Classical spins with pseudo-dipolar terms on the bcc lattice, with J₁, P₁ and J₂

The infinite bcc lattice consists of the integer points (x, y, z) with all three coordinates even or all odd, with metric R² = x² + y² + z². Each site has a classical unit vector S in three dimensions, and each pair of class 1 has the energy J₁ S·S′ + P₁(n·S)(n·S′) and each pair of class 2 has the energy J₂ S·S′. For the separation (x, y, z) from S to S′, n is the shortest integer vector along it.

class | R² | example | pairs per site
1 | 3 | (0,0,0) to (1,1,1) | 4
2 | 4 | (0,0,0) to (2,0,0) | 3

Bound the ground-state energy per site, E₀, for (J₁, P₁, J₂) = (−2, 2, −1), (5, −1, 2), (1, −1, −1) and (3, 2, 3).

Decimal bounds are rounded outwards (lower ones down, upper ones up). Gaps come from the printed bounds.

The Luttinger–Tisza method relaxes |S| = 1 on every site to ⟨|S|²⟩ = 1 on average. The energy is then a quadratic form in Fourier modes, so E₀ ≥ min λ(k), where λ is the lowest eigenvalue of Λ = ½ Σ M e^(ik·r), summed over the separations r, with M the matrix of a bond S·MS′. Here k·r = ux + vy + wz. The nonzero upper entries are
Λ(x,x) = Λ(y,y) = Λ(z,z) = 4J₁ cos u cos v cos w + 4P₁ cos u cos v cos w + J₂(cos 2u + cos 2v + cos 2w)
Λ(x,y) = −4P₁ sin u sin v cos w
Λ(x,z) = −4P₁ sin u cos v sin w
Λ(y,z) = −4P₁ cos u sin v sin w

Symmetric points of the zone, with some exact eigenvalues, are:
k₁ = (0°, 0°, 0°): 4J₁ + 4P₁ + 3J₂ (×3)
k₂ = (180°, 0°, 0°): 3J₂ − 4J₁ − 4P₁ (×3)
k₃ = (90°, 90°, 0°): −4P₁ − J₂, −J₂, 4P₁ − J₂
k₄ = (90°, 90°, 90°): −3J₂ (×3)

For (−2, 2, −1), the largest singular value of M is 4 in class 1 and 1 in class 2, so term by term E₀ ≥ −4·4 − 3·1 = −19.
In floating point, λ = −3, −3, −7, 3 at the symmetric points. The least found is −7, at k₃. A grid of N steps along each reciprocal period misses at most B(2π/N)²/8, where B sums bounds on Λ's second derivatives in those phases. With B = 30, the grids N = 8, 64, 8192 (refined only where needed, in interval arithmetic) each have the least λ = −7, and so prove E₀ ≥ −9.4, −7.037, −7.0001, in 0.5 s.
Collinear spins with periods (1,1,1), (1,−1,1), (2,0,−2), pointing along [−1,0,1] at (0,0,0); [1,0,−1] at (2,0,0), have energies per site, coupling by coupling, of (0, −8, 1) and E = −7. So −7.0001 ≤ E₀ ≤ −7. Relative to the size of the upper bound, the gaps were 171% (terms) and 0.0014% (Luttinger–Tisza, all from the grid and rounding).

For (5, −1, 2), the largest singular value of M is 5 in class 1 and 2 in class 2, so term by term E₀ ≥ −4·5 − 3·2 = −26.
Here λ = 22, −10, −6, −6 at the symmetric points. The least found is −10, at k₂. With B = 48, the grids N = 8, 64, 8192 each have the least λ = −10, and so prove E₀ ≥ −13.8, −10.058, −10.0001, in 0.2 s.
Collinear spins with periods (2,0,0), (0,2,0), (0,0,2), pointing along [1,0,0] at (0,0,0); [−1,0,0] at (1,1,1), have energies (−20, 4, 6) and E = −10. So −10.0001 ≤ E₀ ≤ −10. The gaps were 160% (terms) and 0.0010% (Luttinger–Tisza, all from the grid and rounding).

For (1, −1, −1), the largest singular value of M is 2 in class 1 and 1 in class 2, so term by term E₀ ≥ −4·2 − 3·1 = −11.
Here λ = −3, −3, −3, 3 at the symmetric points. The least found is −3.2346, at k = (151.5°, 28.5°, 28.5°). With B = 18, the grids N = 8, 64, 8192 have the least λ = −3.0506, −3.2345, −3.2346, and so prove E₀ ≥ −4.5, −3.257, −3.2347, in 1 s. The eigenvector there is linearly polarized.
Coplanar spins, optimized in the 7-site cell with periods (2,0,−2), (0,2,−2), (1,3,3) (directions not listed), have energies (1.9757, −2.3839, −2.6286) and E ≤ −3.0368. So −3.2347 ≤ E₀ ≤ −3.0368. The gaps were 262% (terms) and 6.5% (Luttinger–Tisza).

For (3, 2, 3), the largest singular value of M is 9 in class 1 and 3 in class 2, so term by term E₀ ≥ −4·9 − 3·3 = −45.
Here λ = 29, −11, −11, −9 at the symmetric points. The least found is −35/3, at k = (90°, 90°, 48.2°). With B = 72, the grids N = 8, 64, 8192 have the least λ = −11.6569, −11.6604, −11.66667, and so prove E₀ ≥ −17.3, −11.748, −11.6667, in 2 s.
Coplanar spins, optimized in the 8-site cell with periods (2,2,0), (2,−2,0), (2,0,4) (directions not listed), have energies (0, −5.65685, −6) and E ≤ −11.6568. So −11.6667 ≤ E₀ ≤ −11.6568. The gaps were 286% (terms) and 0.085% (Luttinger–Tisza).